Is there a complete gap above band 3 of a square lattice with plane group p4?

An atom in the infinite continuum has H = −∇² + V with

V = −0.6 (cos x + cos y) − 0.6 cos x cos y + 0.3 [cos(2x + y) + cos(x − 2y)].

Lengths are in units of a/2π and energies of (2πħ/a)²/2m, for a square of side a. Reciprocal vectors G = (h, j) have integer entries, and |G|² = h² + j². Bound Δ = min E₄(k) − max E₃(k), over the whole Brillouin zone of the primitive cell.

Bounds are rounded outwards (lower ones down, upper ones up), and squared distances are rounded up. Percentages and bounds on Δ come from the printed numbers, unless marked “before rounding” or “by slope”.

Term by term V ≥ −(0.6×2 + 0.6×1 + 0.3×2) = −2.4, and subdividing the cell proves V ≥ v = −1.27. Treated as separate oscillators (uncertified), the wells give no gap above band 3, to the digits shown.

well at (in units of π) | per primitive cell | V | curvatures κ | quanta √(2κ) | lowest level
(0.10, 0.28) | 4 | −1.26 | 0.518, 0.832 | 1.02, 1.29 | −0.11
(1, 1) | 1 | 0 | 1.50, 1.50 | 1.73, 1.73 | 1.73

Symmetry and time reversal leave 1/4 of the zone, a triangle with corners Γ = (0, 0), M = (1/2, 1/2) and M′ = (1/2, −1/2), where |k|² ≤ 1/2. Plane waves up to a cutoff give upper bounds. On the rest H(k) ≥ d(G) = (|G| − |k|max)² − 1.27. If every d exceeds 1.3, subtracting Σ V|G⟩⟨G|V/(d − 1.3) over them (Schur) gives a lower matrix, whose levels below 1.3 are lower bounds at every k. Where a coarse search puts the edges, the two matrices give:

G² up to | waves | least d | E₃ at X = (1/2, 0) | E₄ at M
2 | 9 | (√4 − 0.707)² − 1.27 ≈ 0.4 | ≤ 0.835, no lower bound | ≤ 0.936, no lower bound
5 | 21 | (√8 − 0.707)² − 1.27 ≈ 3.2 | [0.720, 0.739] | [0.883, 0.907]
13 | 45 | (√16 − 0.707)² − 1.27 ≈ 9.6 | [0.73145, 0.73162] | [0.894564, 0.894638]
29 | 97 | (√32 − 0.707)² − 1.27 ≈ 23.2 | [0.731511, 0.731512] | [0.894583, 0.894584]

With 97 waves, the symmetry points and corners show that Δ ≤ 0.895 − 0.731 = 0.164:

k | levels for V = 0 | lower bands, roughly | E₃ | E₄
Γ | 0, 1 (×4) | −0.45, 0.69 | [0.686, 0.687] | [0.941, 0.942]
X = (1/2, 0) | 1/4 (×2), 5/4 (×4) | −0.41, 0.34 | [0.731, 0.732] | [1.189, 1.190]
M | 1/2 (×4) | −0.37, 0.43 | [0.428, 0.429] | [0.894, 0.895]

In between, use that H(k) − |k|² is affine in k. Cut the domain into six cells and freeze the three lowest states of each centre. Their top Ritz value is at least E₃ and convex in k, so the corners prove E₃ ≤ 0.857:

corners | top Ritz value there
Γ, (1/4, 1/4), (1/2, 0) | 0.809, 0.586, 0.854
Γ, (1/2, 0), (1/4, −1/4) | 0.809, 0.857, 0.589
(1/4, −1/4), (1/2, −1/4), M′ | 0.549, 0.566, 0.488
(1/4, −1/4), (1/2, 0), (1/2, −1/4) | 0.579, 0.843, 0.568
(1/4, 1/4), (1/2, 1/4), (1/2, 0) | 0.576, 0.569, 0.842
(1/4, 1/4), M, (1/2, 1/4) | 0.547, 0.488, 0.566

For E₄, cut the domain afresh, and in each cell add to the lower matrix a large multiple of the projector on the centre's three lowest states. That has rank three, so the least eigenvalue μ is still at most E₄. For any point c, μ − |k − c|² is concave in k, so its least value at the corners bounds the whole cell. With rounded entries this gives E₄ ≥ 0.839:

corners | μ there | c | squared distance to c | least difference
Γ, (1/4, 1/4), (1/2, 0) | 0.861, 1.161, 1.166 | Γ | 0, 0.125, 0.250 | 0.861
Γ, (1/2, 0), (1/4, −1/4) | 0.860, 1.113, 1.144 | Γ | 0, 0.250, 0.125 | 0.860
(1/4, −1/4), (1/2, −1/4), M′ | 1.144, 1.034, 0.840 | M′ | 0.125, 0.063, 0 | 0.840
(1/4, −1/4), (1/2, 0), (1/2, −1/4) | 1.121, 1.082, 1.044 | (0.5, −0.2) | 0.065, 0.040, 0.003 | 1.041
(1/4, 1/4), (1/2, 1/4), (1/2, 0) | 1.132, 1.039, 1.108 | (1/2, 1/4) | 0.063, 0, 0.063 | 1.039
(1/4, 1/4), M, (1/2, 1/4) | 1.142, 0.839, 1.036 | M | 0.125, 0, 0.063 | 0.839

Conversely, E₃ ≥ 0.73151176 at X = (1/2, 0) and E₄ ≤ 0.89458365 at M, so Δ ≤ 0.16307189. The slack is the distance to that, as a share of its size. Now bisect the worst cell repeatedly, each half keeping its parent's bound if that is better. Here the corner values and distances aren't rounded. For comparison, the last column uses only that √(E + 1.27) has slope at most 1 in k, with at least as many cells.

cells | max E₃ ≤ | min E₄ ≥ | Δ ≥ | slack | time | Δ ≥, by slope
1 + 1 | 1.169 | 0.482 | −0.687 | 521% | 11 ms | −2.708
6 + 6 | 0.857 | 0.839 | −0.018 | 111% | 86 ms | −0.946
24 + 24 | 0.757 | 0.893 | 0.136 | 17% | 0.4 s | −0.299
100 + 100 | 0.73166 | 0.89458 | 0.16292 | 0.093% | 1.6 s | 0.015
400 + 100 | 0.73151183 | 0.89458358 | 0.16307175 | 8.6×10⁻⁵% | 3.0 s | 0.121

So 0.16307175 ≤ Δ ≤ 0.16307189, and the gap is complete. Before rounding, the cutoff's uncertainty in the two levels behind the upper bound makes up nearly all of this interval. Discarding the cells whose bounds rule them out puts the maximum within 0.0013 of X = (1/2, 0) and the minimum within 0.00025 of M, up to symmetry, so the gap is indirect.

The same proof at other depths gives:

V scaled by | max E₃ | min E₄ | Δ
0.25 | [1.144, 1.146] | [0.609, 0.610] | [−0.537, −0.534]
0.5 | [1.022, 1.023] | [0.713, 0.714] | [−0.310, −0.308]
0.75 | [0.883, 0.885] | [0.809, 0.810] | [−0.076, −0.073]
1 | [0.73151176, 0.73151183] | [0.89458358, 0.89458365] | [0.16307175, 0.16307189]

The gap opens between 0.75 and 1 times this depth.